The lowest [3,1]S° level of four electrons on a many-valley donor of charge 18: Temple's bound with correlated Gaussians

In an isotropic effective-mass model, four electrons with spin and valley labels are bound to a fixed charge Z = 18. In the continuum and in effective hartree, H = Σᵢ(pᵢ²/2 − 18/rᵢ) + Σᵢ<ⱼ 1/rᵢⱼ. The sector [3,1]S° has an orbital function of Young symmetry [3,1] (three electrons can share an orbital, but not four), L = 0 and odd parity, with multiplets at E₁ ≤ E₂ ≤ …. Enclose E₁.

Bounds and ranges are rounded outwards (lower ends down, upper ends up), with c and η rounded up, and ρ − U and ρ − E₁ down. The tables' gaps and shares come from the printed numbers.

Without repulsion [3,1]S° begins with 1s2p²3p at −261; 1s2p²4p at −253.125. With hydrogenic orbitals of charge ζ, the repulsion in 1s2p²3p [3,1]S° is, in Slater integrals, 2F⁰(1s,2p) + G¹(1s,2p)/3 + F⁰(1s,3p) + G¹(1s,3p)/3 + F⁰(2p,2p) − F²(2p,2p)/5 + 2F⁰(2p,3p) − 2F²(2p,3p)/5 − G⁰(2p,3p) + G²(2p,3p)/5 ≈ (118/243 + 112/6561 + 1783/16384 + 297/65536 + 93/512 − 9/512 + 0.18789 − 4044/390625 − 0.009909 + 0.002265)ζ ≤ 0.9500ζ. So E₁ ≤ (29/36)(ζ² − 36ζ) + 0.9500ζ, or −244.180 at ζ = 17.41. Temple's inequality needs a proved ρ ≤ E₂ above the trial energy U, and −253.125 falls 8.9 short of this one. Bazley's inequality 1/r₁₂ ≥ P(P r₁₂ P)⁻¹P gives solvable Hamiltonians below H, where P projects on pairs from a set of hydrogenic and compact Slater-type orbitals. All omitted orbitals of each l are lowered to the first of them (marked ≥) and feel no repulsion, so the lowest state that uses one is infinitely degenerate, and caps every bound.
orbitals | states | cap (core + omitted orbitals) | E₁ ≥ | E₂ ≥
no repulsion | – | – | −261 | −253.125
1s, 2p–4p | 9 | [2,1]Pᵉ + ≥5p at −239.54 | −246.75 | −240.69
1s, 2p–4p + 5 compact | 295 | [2,1]Pᵉ + ≥5p at −238.26 | −245.17 | −239.26
1s, 2p–5p + 9 compact | 1902 | [2,1]Pᵉ + ≥6p at −236.17 | −244.99 | −239.04
1s, 2p–5p + 25 compact | 44582 | [2,1]Pᵉ + ≥6p at −236.06 | −244.82 | −238.90
We take ρ = −238.90.

Let ψ be a normalized sum of Gaussians exp(−Σ aᵢⱼ rᵢ·rⱼ) times u·(v × w), with u, v and w linear in the rᵢ, projected on [3,1]S°. Put U = ⟨H⟩, R = (H − U)ψ and σ = ‖R‖. No spectrum lies between E₁ and ρ, so ⟨(H − E₁)(H − ρ)⟩ ≥ 0, which is Temple's E₁ ≥ U − σ²/(ρ − U). Gaussians lack cusps, so it can pay to discount R at high momenta. Inserting a weight 1/(H + c) > 0 replaces σ² by (ρ + c)⟨R,(H + c)⁻¹R⟩. Split H into kinetic and potential energy, T + V. In this sector H ≥ −244.82, so a dilation gives 0.87T + V ≥ −244.82/0.87. Hence H + c ≥ 0.13(T + 40) for c = 286.7 ≥ 0.13 × 40 + 244.82/0.87. As (ρ + c)/0.13 ≤ 368, the weighted bound is E₁ ≥ U − 368η/(ρ − U), for any η ≥ ⟨R,(T + 40)⁻¹R⟩. In ball arithmetic, with gaps relative to a binding energy of about 13.2:
Gaussians | U | ρ − U | σ² | Temple | η | weighted | its gap | seconds
1 | −216.95 | not positive | 30100 | no bound | 21.5 | no bound | – | 0.05
8 | −243.58 | 4.68 | 14100 | −3257 | 0.787 | −305.5 | 469% | 0.7
30 | −244.633 | 5.73 | 4630 | −1053 | 0.0570 | −248.30 | 28% | 6.1
80 | −244.6990 | 5.79 | 1610 | −523 | 0.00481 | −245.005 | 2.3% | 29
200 | −244.70433 | 5.80 | 579 | −344.6 | 4.25×10⁻⁴ | −244.7313 | 0.20% | 140
450 | −244.704731 | 5.80 | 155 | −271.5 | 4.42×10⁻⁵ | −244.70754 | 0.021% | 750

To get η, use 1/(T + 40) ≤ 2.61 Σ t·exp(−tT) over t = 0.01, 0.001, …. For three of the bases, here is ⟨R,exp(−tT)R⟩ with its rounded share of the sum. At all smaller t it's replaced by σ².
t | eight Gaussians | 80 Gaussians | 450 Gaussians
0.01 | 4.88 (16%) | 0.0236 (13%) | 2.29×10⁻⁴ (14%)
0.001 | 114 (38%) | 0.667 (36%) | 0.00638 (38%)
10⁻⁴ | 823 (27%) | 5.31 (29%) | 0.0455 (27%)
10⁻⁵ | 4040 (13%) | 22.9 (12%) | 0.210 (12%)
10⁻⁶ | – | 112 (6.1%) | 0.883 (5.2%)
10⁻⁷ | – | 468 (2.5%) | 3.73 (2.2%)
10⁻⁸ | – | – | 15.6 (0.92%)
the rest | 14100 (5.2%) | 1610 (0.97%) | 155 (1.0%)

The last bound loses 368 × 4.42×10⁻⁵/5.80 = 0.00280, where Temple's loses 155/5.80 = 26.7. Down the ladder the residual's effective kinetic energy σ²/η runs 1400, 18000, 81000, 330000, 1.4×10⁶, 3.5×10⁶, against ⟨T⟩ ≈ 245. The earlier U lie 1.3, 1.4, 1.3, 1.2 and 0.94 times their η above the last U, whereas the bound has to allow for an error of 63.4η. The weighted bound first beats the comparison's −244.82 at 200 Gaussians. With ρ = −253.125 there would be no bound. Choosing the share of T and c afresh, the last gap would be 0.030% with ρ = −240.69, 0.022% with ρ = −239.26, 0.022% with ρ = −239.04 and 0.021% if ρ reached −238.78, a separate upper bound on E₂.

Thus −244.70754 ≤ E₁ ≤ −244.704731, with the lower bound from the weighted column at 450 Gaussians. Only a core of unnatural parity couples with a free electron to S°. The [3,1]S° continuum starts at the lowest [2,1]Pᵉ level of three electrons, which a separate calculation puts in [−231.560, −231.470]. So E₁ is bound by 13.144 to 13.238. By Eckart, at most (U − E₁)/(ρ − E₁) ≤ 0.00281/5.80 ≤ 4.9×10⁻⁴ of ψ's weight is in other levels. Uncertified, ψ has ⟨rᵢ⟩ = 0.3696, ⟨rᵢⱼ⟩ = 0.5972, ⟨1/rᵢ⟩ = 7.0125 and ⟨1/rᵢⱼ⟩ = 2.582, so ⟨V⟩ = −72 × 7.0125 + 6 × 2.582 ≈ −489.4.

The same method at other charges:
Z | ρ without repulsion | ρ with Bazley's | Gaussians | U | η | weighted
4 | −12.5 | −9.8564 | 450 | −9.891956 | 1.72×10⁻⁵ | −9.89942
6 | −28.125 | −23.818 | 450 | −24.102994 | 1.99×10⁻⁵ | −24.10537
10 | −78.125 | −70.51 | 450 | −71.859517 | 2.46×10⁻⁵ | −71.86200